Freezing one spin at a time: a lower bound for an open chain of 8 sites in the attractive Hubbard model

The eight sites have one orbital each, and the seven bonds are 1–2–…–8. The Hamiltonian is H = −t Σ hᵢⱼ + U Σ nᵢ↑nᵢ↓, where hᵢⱼ = Σσ (c†ᵢσ cⱼσ + h.c.) hops along a bond. Here t = 1 and U = −2, so energies are in units of t.

We bound E₀, the lowest energy of this finite lattice model with six electrons, from below using only 8×8 matrices.

Bounds are rounded outwards (lower ones down, upper ones up), unless marked “about”. Gaps and percentages come from the printed numbers.

The one-electron levels are ±1.879, ±1.532, ±1 and ±0.347, so six free electrons close a shell below a gap of 0.653. Minimizing the one-body part and the interaction separately gives about −14.82. From above, the best determinant found gives −11.272 and a Lanczos vector of spin 0 over 3136 determinants gives E₀ ≤ −11.768, a correlation energy of 0.496.

Every multiplet has a state with three electrons of each spin. Write H = H↑ + H↓, where H↑ has the up spins' one-body terms and half of the interaction. The down electrons don't move in H↑ (a Falicov–Kimball model), so its minimum is found by freezing them on three sites, lowering those by 1, and filling the lowest three levels. H↓ has the same minimum. There are 56 patterns, in 28 symmetry classes, and all were bounded in interval arithmetic in <0.01 s. These are the lowest eight and the highest two. A bond is cut if just one of its ends holds a frozen electron.

frozen on | equivalent patterns | bonds cut | moving electrons there | energy ≥
{2, 4, 7} | 2 | 6 | 1.93 | −6.0629
{2, 4, 6} | 2 | 6 | 1.91 | −5.9703
{1, 4, 7} | 2 | 5 | 1.84 | −5.9209
{2, 3, 7} | 2 | 4 | 1.70 | −5.9007
{2, 4, 5} | 2 | 4 | 1.65 | −5.8860
{2, 5, 6} | 2 | 4 | 1.73 | −5.8815
{1, 5, 7} | 2 | 5 | 1.78 | −5.8781
{2, 3, 4} | 2 | 2 | 1.63 | −5.8488
{1, 3, 5} | 2 | 5 | 1.63 | −5.6808
{1, 3, 8} | 2 | 4 | 1.58 | −5.6226

With {2, 4, 7} frozen, the filled levels are −2.374, −2.071 and −1.618, and the next is −0.498. No pattern cuts more than its six bonds. Before rounding, the filled levels add up to the table's first energy, so E₀ ≥ 2×(−6.0629) = −12.1258. That closes 88% of the distance from −14.82 to the upper bound and leaves 72% of the correlation energy.

Nothing yet makes the frozen and the moving electrons share one density, as the two spins do at Sᶻ = 0 in any multiplet. Adding Σ wᵢ(nᵢ↑ − nᵢ↓) to H↑ and subtracting it from H↓ leaves H unchanged, and keeps the halves mirror images. A moving electron now pays wᵢ and a frozen one −wᵢ. The table gives mean densities per spin and site for the pattern above, each rounded on its own, and tuned values of w, with w₁ = 0.

equivalent sites | frozen | moving | trial state | w
1, 8 | 0 | 0.18 | 0.23 | 0
2, 7 | 1 | 0.65 | 0.54 | −0.21
3, 6 | 0 | 0.23 | 0.30 | −0.09
4, 5 | 1/2 | 0.44 | 0.43 | −0.22

lowest patterns now | bonds cut | filled levels' sum ≥ | Σw over the pattern | energy ≥
{2, 4, 7} | 6 | −6.5785 | −0.64 | −5.9385
{2, 4, 6} | 6 | −6.4554 | −0.52 | −5.9354
{1, 4, 6} | 5 | −6.2443 | −0.31 | −5.9343
{1, 3, 6} | 5 | −6.1111 | −0.18 | −5.9311
{1, 4, 7} | 5 | −6.3555 | −0.43 | −5.9255
{1, 3, 7} | 5 | −6.1997 | −0.3 | −5.8997

So E₀ ≥ 2×(−5.9385) = −11.8770, and the gap shrinks by 70%, to 22% of the correlation energy. For other U and electron numbers N the same steps give:

U | N | a lowest pattern at w = 0 | bonds cut | E₀ ≥ | with tuned w | E₀ ≤ (determinant)
−4 | 6 | {2, 4, 7} | 6 | −16.434 | −16.168 | −14.930
0.5 | 6 | {1, 3, 8} | 4 | −8.403 | −8.295 | −8.242
2 | 6 | {1, 3, 8} | 4 | −7.444 | −7.144 | −6.524
4 | 6 | {1, 3, 8} | 4 | −6.637 | −6.316 | −4.840
8 | 6 | {1, 2, 8} | 2 | −6.066 | −5.680 | −3.611
16 | 6 | {1, 2, 8} | 2 | −5.781 | −5.456 | −3.411
−2 | 2 | {4} | 2 | −4.444 | −4.389 | −4.137
−2 | 4 | {3, 6} | 4 | −8.606 | −8.484 | −7.998
−2 | 8 | {1, 3, 5, 7} | 7 | −14.567 | −14.567 | −13.607
−2 | 10 | {1, 3, 4, 6, 8} | 6 | −16.126 | −15.877 | −15.272
−2 | 12 | {1, 2, 4, 5, 7, 8} | 4 | −16.606 | −16.484 | −15.998